Dicke model of 4 + 20 qubits with a diamagnetic term and a direct dipole coupling

Qubits with Pauli matrices X, Y, Z form groups of N = 4 and 20, and Σₛ sums over group s. They couple to an untruncated mode through q = a + a† and yₛ = ΣₛXᵢ/√Nₛ. In units of a's quantum,
H = a†a + 0.25Σ₁Zᵢ + 0.5Σ₂Zᵢ + 0.25q² + 0.6qy₁ + 0.2qy₂ + 0.5y₁y₂.
Enclose the ground energy E over all spin sectors, and ⟨q²⟩.

Bounds are rounded outwards (lower ones down, upper ones up), and product states' energies are rounded up. Gaps come from the printed numbers.

With |A|² = A†A, a†a = |a − a†|²/4 + q²/4 − 1/2, so the commuting coordinates x = (q, y₁, y₂) have the potential xᵀKx/4, with K = [2, 1.2, 0.4; 1.2, 0, 1; 0.4, 1, 0]. The qubits' splittings are Δ = 0.5, 1. If each group were an oscillator (Holstein–Primakoff), the squared frequencies would be the eigenvalues of diag(1, 0.5, 1)(K + diag(0, 0.5, 1)), so z³ − 3.25z² + 1.37z + 0.78 = 0 and z ≈ −0.314, 0.953, 2.61. A negative root means that ⟨X⟩ = 0 is unstable at large N, so there is no estimate. A product state with ⟨X⟩ = 0.924, −0.322, and each mode in its best Gaussian state, gives E ≤ −11.3101. Ritz's method on 2480 permutation-symmetric states about ⟨X⟩ = 0 gives E ≤ −11.3737, a gain of C ≈ 0.0636.

From below, subtract |A|²/4 for one operator A on each mode and each qubit, as if the ground state were a Gaussian in x.
For a: A = (a − a†) + 1.39q + 0.73y₁ + 0.15y₂. Its commutator leaves (1.39 − 1)/2 = 0.195.
For a qubit of group 1: A = −icY + 1.16(X − y₁/√4) + (0.21q + 0.37y₁ + 0.25y₂)/√4. Its own X has the weight 1.16 + (0.37 − 1.16)/4 = 0.9625, so c = 0.5/0.9625 ≈ 0.51948 makes the commutator supply 0.25Z. In the sum over the group, Σ(X − y/√N)² = N − y² and its cross terms cancel, so the group costs 4(c² + 1.16²)/4 ≤ 1.6155.
For a qubit of group 2: A = −icY + 1.03(X − y₂/√20) + (0.14q + 0.81y₁ + 0.98y₂)/√20. Its own X has the weight 1.03 + (0.98 − 1.03)/20 = 1.0275, so c = 1/1.0275 ≈ 0.97324, and the cost is 20(c² + 1.03²)/4 ≤ 10.0405.
Let W's rows be the linear forms in x that end each A. What is left of K is
K + diag(0, 1.16², 1.03²) − WᵀW = [0.0042, −0.0058, 0.0018; −0.0058, 0.0197, 0.0042; 0.0018, 0.0042, 0.0155].
That is positive semidefinite, with the nonzero pivots 0.0042, 0.012, 0.011, so E ≥ 0.195 − 1.6155 − 10.0405 = −11.461.

With more digits, and with parts of W left out:
restriction | lower bound | gap/C | time
no x in the mode's A (adiabatic) | −12.061 | 11 | 20 ms
W diagonal | −12.283 | 14 | 10 ms
no q in the qubits' A | −11.449 | 1.2 | 10 ms
no y in the mode's A | −11.814 | 6.9 | 10 ms
no restriction | −11.4325 | 0.92 | 10 ms

Re-optimized squares give H + 0.05q² ≥ −11.3689 and H − 0.05q² ≥ −11.5053. Subtracting E ≤ −11.3737 and dividing shows 0.096 ≤ ⟨q²⟩ ≤ 2.632 in the ground state, where a's vacuum has 1.

With one thing changed, and C taken afresh in each row:
change | product state's ⟨X⟩ | its energy | oscillator estimate | E | gap/C
mode–qubit couplings × 0.25 | 0.853, −0.353 | −11.033 | unstable | [−11.161, −11.118] | 0.51
× 0.5 | 0.873, −0.35 | −11.082 | unstable | [−11.210, −11.162] | 0.60
× 0.75 | 0.899, −0.341 | −11.170 | unstable | [−11.297, −11.243] | 0.74
× 1.5 | 0.964, −0.234 | −11.799 | unstable | [−11.915, −11.852] | 1.2
× 2 | 0.985, −0.026 | −12.761 | unstable | [−12.875, −12.824] | 0.81
each N × 4 | 0.924, −0.322 | −45.861 | unstable | [−45.967, −45.898] | 1.9
each N × 20 | 0.924, −0.322 | −230.137 | unstable | [−230.238, −230.172] | 1.9